Free fermions in disguise: an open chain of seven spins with multi-spin terms

Each site has a spin ½ with Pauli matrices X, Y, Z, and a string is a product of these. Enclose the lowest eigenvalue E₀ of
  (a) H = −2X₁ − 2Z₁X₂ − Z₁Z₂X₃ − Z₂Z₃X₄ − Z₃Z₄X₅ − 2Z₄Z₅X₆ − 2Z₄Z₅Z₆X₇
  (b) H = −X₁ − Z₁X₂ − Z₁Z₂X₃ − Z₂Z₃X₄ − Z₃Z₄X₅ − Z₄Z₅X₆ − Z₄Z₅Z₆X₇
  (c) H = −X₁ − Z₁X₂ − 2Z₁Z₂X₃ − Z₂Z₃X₄ − Z₃Z₄X₅ − Z₄Z₅X₆ − 2Z₄Z₅Z₆X₇
  (d) H = −X₁ − 2Z₁X₂ − 2Z₁Z₂X₃ − 2Z₂Z₃X₄ − 2Z₃Z₄X₅ − Z₄Z₅X₆ − Z₄Z₅Z₆X₇

Bounds, including intermediate ones, are rounded outwards (lower ones down, upper ones up), and the gap to the next level is rounded down. Percentages come from the rounded numbers as printed.

(a) A sum Σ aP of mutually anticommuting strings squares to Σ a², so it is at least −√(Σ a²). Splitting the terms into such groups,
  −2X₁ − 2Z₁X₂ − Z₁Z₂X₃ ≥ −√(4 + 4 + 1) = −3
  −Z₂Z₃X₄ − Z₃Z₄X₅ − 2Z₄Z₅X₆ − 2Z₄Z₅Z₆X₇ ≥ −√(1 + 1 + 4 + 4) = −√10
and E₀ ≥ −3 − √10 ≥ −6.1623.

Among earlier terms, the j-th anticommutes with just those from number k on, where k = 1, 1, 2, 3, 4, 4 for j = 2 to 7. As k never falls, the anticommutation graph is a unit interval graph, with no claw and no chordless cycle beyond triangles. By the theorem of Fendley and of Elman, Chapman and Flammia, the levels are then all the sums Σ ±ε, where the 1/ε² are the roots of Q(u), the sum over commuting subsets of terms of Π(−u·coefficient²). Let Qⱼ be Q for the first j terms. A subset either omits the j-th term or omits its neighbours. From Q₀ = 1,
  Q₁ = Q₀ − 4uQ₀ = 1 − 4u
  Q₂ = Q₁ − 4uQ₀ = 1 − 8u
  Q₃ = Q₂ − uQ₀ = 1 − 9u
  Q₄ = Q₃ − uQ₁ = 1 − 10u + 4u²
  Q₅ = Q₄ − uQ₂ = 1 − 11u + 12u²
  Q₆ = Q₅ − 4uQ₃ = 1 − 15u + 48u²
  Q₇ = Q₆ − 4uQ₃ = 1 − 19u + 84u²
So x = ε² is a root of x² − 19x + 84 = (x − 12)(x − 7):
  ε² = 12, so ε = 2√3
  ε² = 7, so ε = √7

Hence E₀ = −2√3 − √7 ≈ −6.1099, with a gap of at least 5.291 to the next distinct level. Numerically (uncertified) E₀ ≈ −6.1099, so the first bound was 0.86% too low.

(b) Grouping the terms,
  −X₁ − Z₁X₂ − Z₁Z₂X₃ ≥ −√(1 + 1 + 1) = −√3
  −Z₂Z₃X₄ − Z₃Z₄X₅ − Z₄Z₅X₆ − Z₄Z₅Z₆X₇ ≥ −√(1 + 1 + 1 + 1) = −2
and E₀ ≥ −2 − √3 ≥ −3.7321.

From Q₀ = 1,
  Q₁ = Q₀ − uQ₀ = 1 − u
  Q₂ = Q₁ − uQ₀ = 1 − 2u
  Q₃ = Q₂ − uQ₀ = 1 − 3u
  Q₄ = Q₃ − uQ₁ = 1 − 4u + u²
  Q₅ = Q₄ − uQ₂ = 1 − 5u + 3u²
  Q₆ = Q₅ − uQ₃ = 1 − 6u + 6u²
  Q₇ = Q₆ − uQ₃ = 1 − 7u + 9u²
So x = ε² is a root of x² − 7x + 9:
  ε² = 7/2 − √13/2, so 1.302 < ε < 1.303
  ε² = 7/2 + √13/2, so 2.302 < ε < 2.303

Hence E₀ ≥ −1.303 − 2.303 = −3.606 and E₀ ≤ −3.604, with a gap of at least 2.604 to the next distinct level. Numerically E₀ ≈ −3.6056, so the first bound was 3.5% too low.

(c) Grouping the terms,
  −X₁ − Z₁X₂ − 2Z₁Z₂X₃ ≥ −√(1 + 1 + 4) = −√6
  −Z₂Z₃X₄ − Z₃Z₄X₅ − Z₄Z₅X₆ − 2Z₄Z₅Z₆X₇ ≥ −√(1 + 1 + 1 + 4) = −√7
and E₀ ≥ −√6 − √7 ≥ −5.0953.

From Q₀ = 1,
  Q₁ = Q₀ − uQ₀ = 1 − u
  Q₂ = Q₁ − uQ₀ = 1 − 2u
  Q₃ = Q₂ − 4uQ₀ = 1 − 6u
  Q₄ = Q₃ − uQ₁ = 1 − 7u + u²
  Q₅ = Q₄ − uQ₂ = 1 − 8u + 3u²
  Q₆ = Q₅ − uQ₃ = 1 − 9u + 9u²
  Q₇ = Q₆ − 4uQ₃ = 1 − 13u + 33u²
So x = ε² is a root of x² − 13x + 33:
  ε² = 13/2 − √37/2, so 1.859 < ε < 1.86
  ε² = 13/2 + √37/2, so 3.088 < ε < 3.089

Hence E₀ ≥ −1.86 − 3.089 = −4.949 and E₀ ≤ −4.947, with a gap of at least 3.718 to the next distinct level. Numerically E₀ ≈ −4.9486, so the first bound was 3.0% too low.

(d) Grouping the terms,
  −X₁ − 2Z₁X₂ − 2Z₁Z₂X₃ ≥ −√(1 + 4 + 4) = −3
  −2Z₂Z₃X₄ − 2Z₃Z₄X₅ − Z₄Z₅X₆ − Z₄Z₅Z₆X₇ ≥ −√(4 + 4 + 1 + 1) = −√10
and E₀ ≥ −3 − √10 ≥ −6.1623.

From Q₀ = 1,
  Q₁ = Q₀ − uQ₀ = 1 − u
  Q₂ = Q₁ − 4uQ₀ = 1 − 5u
  Q₃ = Q₂ − 4uQ₀ = 1 − 9u
  Q₄ = Q₃ − 4uQ₁ = 1 − 13u + 4u²
  Q₅ = Q₄ − 4uQ₂ = 1 − 17u + 24u²
  Q₆ = Q₅ − uQ₃ = 1 − 18u + 33u²
  Q₇ = Q₆ − uQ₃ = 1 − 19u + 42u²
So x = ε² is a root of x² − 19x + 42:
  ε² = 19/2 − √193/2, so 1.598 < ε < 1.599
  ε² = 19/2 + √193/2, so 4.055 < ε < 4.056

Hence E₀ ≥ −1.599 − 4.056 = −5.655 and E₀ ≤ −5.653, with a gap of at least 3.196 to the next distinct level. Numerically E₀ ≈ −5.6534, so the first bound was 9.0% too low.